A particle in a wavy disc with the harmonics 1 and 6

A hard wall follows (ρ cos t, ρ sin t), with ρ = 1 + 0.2 cos t + 0.05 cos 6t. Bound the lowest eigenvalue λ of the continuum −∇² inside.

Bounds, including those on the sums u and v, are rounded outwards (lower ones down, upper ones up). Percentages come from the printed bounds.

The area is 1.02125π, so Faber–Krahn gives λ ≥ 5.662. In polar coordinates, these two sums solve −∇²ψ = k²ψ exactly, for k = 2.34 and 2.45:

u = J₀(2.34r) + 0.44 J₁(2.34r) cos θ + 0.04 J₂(2.34r) cos 2θ + 0.03 J₃(2.34r) cos 3θ + 0.04 J₄(2.34r) cos 4θ − 0.2 J₅(2.34r) cos 5θ + 13 J₆(2.34r) cos 6θ
v = J₀(2.45r) + 0.56 J₁(2.45r) cos θ + 0.09 J₃(2.45r) cos 3θ − 0.32 J₄(2.45r) cos 4θ + 0.09 J₅(2.45r) cos 5θ + 8.8 J₆(2.45r) cos 6θ

Along the part of the wall that symmetry doesn't repeat, with each term rounded to four decimals and left out if that gives zero:

t | r | u on the wall | v on the wall
0° | 1.250 | −0.2336 + 0.1613 + 0.0194 + 0.0089 + 0.0049 − 0.0077 + 0.1294 = 0.0826 | −0.2805 + 0.1766 + 0.0288 − 0.0449 + 0.0042 + 0.1119 = −0.0039
15° | 1.193 | −0.1818 + 0.1752 + 0.0165 + 0.0058 + 0.0021 − 0.0016 = 0.0162 | −0.2330 + 0.1986 + 0.0188 − 0.0195 + 0.0009 = −0.0342
30° | 1.123 | −0.1100 + 0.1764 + 0.0092 − 0.0017 + 0.0042 − 0.0724 = 0.0057 | −0.1649 + 0.2063 + 0.0162 − 0.0023 − 0.0630 = −0.0077
45° | 1.141 | −0.1295 + 0.1401 − 0.0053 − 0.0037 + 0.0037 = 0.0053 | −0.1836 + 0.1627 − 0.0173 + 0.0340 − 0.0020 = −0.0062
60° | 1.150 | −0.1385 + 0.0978 − 0.0094 − 0.0076 − 0.0019 − 0.0027 + 0.0824 = 0.0201 | −0.1922 + 0.1131 − 0.0248 + 0.0174 + 0.0015 + 0.0716 = −0.0134
75° | 1.052 | −0.0289 + 0.0577 − 0.0153 − 0.0044 + 0.0014 − 0.0035 = 0.0070 | −0.0858 + 0.0692 − 0.0147 − 0.0131 + 0.0019 = −0.0425
90° | 0.950 | 0.0976 − 0.0160 + 0.0020 − 0.0285 = 0.0551 | 0.0408 − 0.0185 − 0.0250 = −0.0027
105° | 0.948 | 0.0999 − 0.0630 − 0.0138 + 0.0035 + 0.0010 + 0.0022 = 0.0298 | 0.0431 − 0.0776 + 0.0117 − 0.0092 − 0.0012 = −0.0332
120° | 0.950 | 0.0976 − 0.1216 − 0.0080 + 0.0050 − 0.0010 + 0.0011 + 0.0285 = 0.0016 | 0.0408 − 0.1497 + 0.0166 + 0.0093 − 0.0006 + 0.0250 = −0.0586
135° | 0.859 | 0.2187 − 0.1792 + 0.0028 − 0.0014 − 0.0010 = 0.0399 | 0.1646 − 0.2249 + 0.0093 + 0.0130 + 0.0006 = −0.0374
150° | 0.777 | 0.3297 − 0.2217 + 0.0062 − 0.0005 − 0.0008 − 0.0090 = 0.1039 | 0.2800 − 0.2818 + 0.0045 + 0.0004 − 0.0080 = −0.0049
165° | 0.807 | 0.2888 − 0.2471 + 0.0113 − 0.0024 + 0.0006 + 0.0003 = 0.0515 | 0.2373 − 0.3127 − 0.0080 − 0.0052 − 0.0002 = −0.0888
180° | 0.850 | 0.2302 − 0.2541 + 0.0140 − 0.0038 + 0.0013 + 0.0014 + 0.0151 = 0.0041 | 0.1766 − 0.3192 − 0.0128 − 0.0126 − 0.0008 + 0.0133 = −0.1555

A fine grid with a bound on the second derivative proves u ≥ 0.0014 and v ≤ −0.0019 on the whole wall. As v(0) = 1, a nodal domain of v lies inside, so λ ≤ 2.45² = 6.0025. If u were negative somewhere inside, that nodal domain would have the level 2.34², and so by Faber–Krahn an area of at least 1.056π. The area 1.02125π is too small. So u is positive, and by Barta λ ≥ 2.34² = 5.4756, which falls short of the first bound. Linear programs for the coefficients, which must leave a margin for the gaps in the grid, give:

highest order | lower | upper | gap/upper | time
0 | 3.70 | 9.65 | 62% | 0.1 s
1 | 5.06 | 6.41 | 21% | 0.2 s
2 | 5.14 | 6.28 | 18% | 0.2 s
4 | 5.15 | 6.27 | 18% | 0.5 s
7 | 5.62 | 5.88 | 4.4% | 0.7 s
11 | 5.70 | 5.81 | 1.9% | 1.0 s
17 | 5.732 | 5.774 | 0.73% | 1.7 s

The best lower bound, 5.732, beats Faber–Krahn by 1.2%.